Choosing moments to bound the energy of a seven-site cluster with 10 bonds in the Hubbard model

The seven sites have one orbital each, and the 10 bonds are 1–2–3–4–5–6, 1–3, 1–7, 3–6, 3–7 and 4–6. The Hamiltonian is H = −t Σ hᵢⱼ + U Σ nᵢ↑nᵢ↓, where hᵢⱼ = Σσ (c†ᵢσ cⱼσ + h.c.) hops along a bond. Here t = 1 and U = 12, so energies are in units of t.

E₀ is the lowest energy of this finite lattice model with five electrons. Which of 11 families of constraints raise a lower bound on it most cheaply?

Bounds are rounded outwards (lower ones down, upper ones up), and in the table of candidates, shares between 1.5% and 2% are rounded down. Unless stated otherwise, gaps and percentages come from the printed numbers.

The one-electron levels are −3.107, −1.788, 0, 0.526, 1, 1.369 and 2, so five free electrons leave an open shell, with one in the orbital at 0, at a total of −9.79. With the interaction, the best determinant found gives E₀ ≤ −4.1733, and a Lanczos vector of spin 1/2 over 735 determinants gives E₀ ≤ −6.0981. Their difference, 1.9248, serves as the correlation energy.

A ground state chosen with total Sᶻ = ½ makes the matrix ⟨A†B⟩ positive semidefinite for A, B in any list of operators, and has ⟨A†(Σnᵢ − 5)⟩ = ⟨A†(Sᶻ − ½)⟩ = 0, so the least ⟨H⟩ under these conditions is a lower bound. The first list has 1, cᵢσ, nᵢ, nᵢ↑nᵢ↓, cᵢ↑cᵢ↓, the spins Sᵢ and their adjoints. Operators that lead to an impossible sector are set to annihilate the state. Averaging over the four permutations of the sites that preserve H leaves 165 unknown moments, and the bound is −9.7897, which up to rounding is no better than dropping the interaction. No state has the optimal moments found. They make site 3 empty, single and double with probabilities p₀ = 0.326, p₁ = 0.674 and p₂ = 0.000, for which Cauchy–Schwarz limits √(⟨h₁₃⟩² + ⟨h₂₃⟩² + ⟨h₃₄⟩² + ⟨h₃₆⟩² + ⟨h₃₇⟩²) to √(8p₁)(√p₀ + √p₂) = 1.33, yet they have √(1.093² + 0.863² + 0.634² + 0.634² + 0.863²) = 1.87.

At site 1 the equations of motion are
  [c₁↑, H] = −c₂↑ − c₃↑ − c₇↑ + 12n₁↓c₁↑,
  [n₁↓c₁↑, H] = 12n₁↓c₁↑ − (n₁↓c₂↑ − S⁻₁c₂↓ + c†₂↓c₁↑c₁↓) − (n₁↓c₃↑ − S⁻₁c₃↓ + c†₃↓c₁↑c₁↓) − (n₁↓c₇↑ − S⁻₁c₇↓ + c†₇↓c₁↑c₁↓).
They suggest some of these 11 candidates, each taken together with adjoints, spin-rotated images and i ↔ j:
- Hubbard operators: nᵢ↓cᵢ↑ on the 7 sites
- hops: Σσ c†ᵢσ cⱼσ on the 10 bonds
- triplet pairs: cᵢ↑cⱼ↑ on the 10 bonds
- spin-dressed electrons: Sᶻᵢcⱼ↑ + S⁻ᵢcⱼ↓ on the 10 bonds
- charge-dressed electrons: nᵢcⱼ↑ on the 10 bonds
- pair-dressed holes: c†ⱼ↓cᵢ↑cᵢ↓ on the 10 bonds
- electron triples: cᵢ↑cᵢ↓cⱼ↑ on the 10 bonds
- spin-dressed Hubbard operators: Sᶻᵢ(nⱼ↓ − ½)cⱼ↑ + S⁻ᵢ(nⱼ↑ − ½)cⱼ↓ on the 10 bonds
- distant spin dressings: Sᶻᵢcₖ↑ + S⁻ᵢcₖ↓ on the 8 pairs i, k two bonds apart
- two-site density matrices: ρ ⪰ 0 on the 10 bonds
- three-site density matrices: ρ ⪰ 0 on the 14 connected triples

Each round tries every candidate left. The table gives the share of the remaining gap that it closes, and in brackets the moments that it adds. Of those that close at least 2% and a third of the round's largest share, the best per added moment is kept. A row ends when its family is kept. We stop after six rounds. Figures for sets whose bounds aren't printed use unrounded values.

candidate | round 1 | round 2 | round 3 | round 4 | round 5 | round 6
Hubbard operators | 82% (68) | 73% (34)
hops | 40% (130) | 26% (108) | 1% (108) | 1.9% (102) | 3% (61) | 7% (61)
triplet pairs | 0% (84) | 1% (73) | 0% (73) | 0% (73) | 0% (73) | 0% (73)
spin-dressed electrons | 0% (266) | 18% (232) | 63% (304) | 56% (466)
charge-dressed electrons | 14% (246) | 22% (212) | 26% (272) | 13% (432) | 53% (481) | 41% (651)
pair-dressed holes | 55% (218) | 28% (196) | 13% (280) | 8% (421) | 41% (491) | 24% (639)
electron triples | 0% (224) | <0.1% (200) | <0.1% (200) | 0% (200) | 1% (176) | 0.2% (176)
spin-dressed Hubbard operators | 0% (299) | 12% (265) | 37% (304) | 33% (514) | 67% (509)
distant spin dressings | 0% (152) | 4% (152) | 54% (183)
two-site density matrices | 51% (34)
three-site density matrices | 79% (1100) | 57% (1066) | 64% (1044) | 48% (1012) | 53% (800) | 54% (644)

round | added | moments | largest block | seconds for the kept set | E₀ ≥ | gap/correlation energy
1 | two-site density matrices | 199 | 14 | 0.1 | −7.8962 | 93%
2 | Hubbard operators | 233 | 14 | 0.2 | −6.5895 | 26%
3 | distant spin dressings | 416 | 17 | 0.3 | −6.3219 | 12%
4 | spin-dressed electrons | 882 | 28 | 1.0 | −6.1966 | 5.1%
5 | spin-dressed Hubbard operators | 1391 | 39 | 3.2 | −6.1307 | 1.7%
6 | three-site density matrices | 2035 | 39 | 12 | −6.1131 | 0.78%

The spin-dressed electrons work together with the two-site density matrices: they raise the bound by under 0.001 in round 1, but by 0.327 in round 2. Once the two-site density matrices are in, the gain from pair-dressed holes falls from 2.036 to 0.506. Leaving one family out of the final set multiplies its gap by 1.00 (two-site density matrices), 10 (Hubbard operators), 1.42 (distant spin dressings), 3.6 (spin-dressed electrons), 3.1 (spin-dressed Hubbard operators) and 2.2 (three-site density matrices).

Here are some uncertified moments of the optima found, beside the symmetry-averaged trial state's. Some spin correlations are left out.

moment | round 1 | round 2 | round 6 | trial state
⟨n₁⟩ | 0.624 | 0.682 | 0.715 | 0.716
⟨n₂⟩ | 0.770 | 0.800 | 0.848 | 0.850
⟨n₃⟩ | 0.750 | 0.672 | 0.649 | 0.647
⟨n₄⟩ | 0.692 | 0.621 | 0.642 | 0.643
⟨n₅⟩ | 0.702 | 0.804 | 0.655 | 0.651
⟨n₁↑n₁↓⟩ | 0.010 | 0.014 | 0.016 | 0.016
⟨n₂↑n₂↓⟩ | 0.006 | 0.009 | 0.011 | 0.011
⟨n₃↑n₃↓⟩ | 0.015 | 0.015 | 0.020 | 0.020
⟨n₄↑n₄↓⟩ | 0.013 | 0.012 | 0.014 | 0.014
⟨n₅↑n₅↓⟩ | 0.010 | 0.011 | 0.010 | 0.011
⟨h₁₂⟩ | 0.826 | 0.785 | 0.649 | 0.644
⟨h₁₃⟩ | 0.880 | 0.724 | 0.910 | 0.922
⟨h₂₃⟩ | 0.774 | 0.712 | 0.619 | 0.618
⟨h₃₄⟩ | 0.916 | 0.632 | 0.493 | 0.481
⟨h₄₅⟩ | 0.960 | 0.778 | 0.926 | 0.933
⟨S₁·S₂⟩ | – | – | −0.195 | −0.200
⟨S₁·S₃⟩ | – | – | −0.191 | −0.194
⟨S₂·S₃⟩ | – | – | −0.119 | −0.118
⟨S₃·S₄⟩ | – | – | −0.049 | −0.047

The mean occupations per one-electron orbital, each rounded on its own, are:

level | round 1 | round 2 | round 6 | trial state
−3.107 | 1.958 | 1.709 | 1.686 | 1.685
−1.788 | 1.787 | 1.559 | 1.600 | 1.604
0.000 | 0.795 | 0.962 | 0.998 | 1.000
0.526 | 0.124 | 0.598 | 0.199 | 0.182
1.000 | 0.207 | 0.104 | 0.152 | 0.152
1.369 | 0.086 | 0.049 | 0.236 | 0.242
2.000 | 0.043 | 0.019 | 0.128 | 0.134

With the multipliers checked in interval arithmetic, the families kept give −6.1131 ≤ E₀ ≤ −6.0981. For other values of U, here is the bracket with the first list and Hubbard operators, and the share of it that one more family closes.

U | −8 | −2 | 1 | 2 | 4 | 8 | 16
E₀ ≤ | −20.747 | −11.689 | −9.069 | −8.479 | −7.607 | −6.613 | −5.792
E₀ ≥ | −22.074 | −11.922 | −9.105 | −8.596 | −7.908 | −7.164 | −6.545
hops | 0% | 0% | 0% | 0% | 1% | 3% | 3%
triplet pairs | 0% | 0% | 0% | 0% | 0% | 0% | 0%
spin-dressed electrons | 22% | 35% | 72% | 73% | 72% | 69% | 68%
charge-dressed electrons | 35% | 55% | 61% | 51% | 40% | 37% | 38%
pair-dressed holes | 39% | 59% | 47% | 40% | 30% | 21% | 13%
electron triples | 0% | 0% | 0% | 0% | 0% | 0% | 0%
spin-dressed Hubbard operators | 7% | 13% | 26% | 27% | 29% | 35% | 45%
distant spin dressings | 11% | 33% | 65% | 66% | 66% | 67% | 63%
two-site density matrices | 33% | 30% | 17% | 17% | 18% | 24% | 28%
three-site density matrices | 68% | 74% | 74% | 74% | 73% | 73% | 74%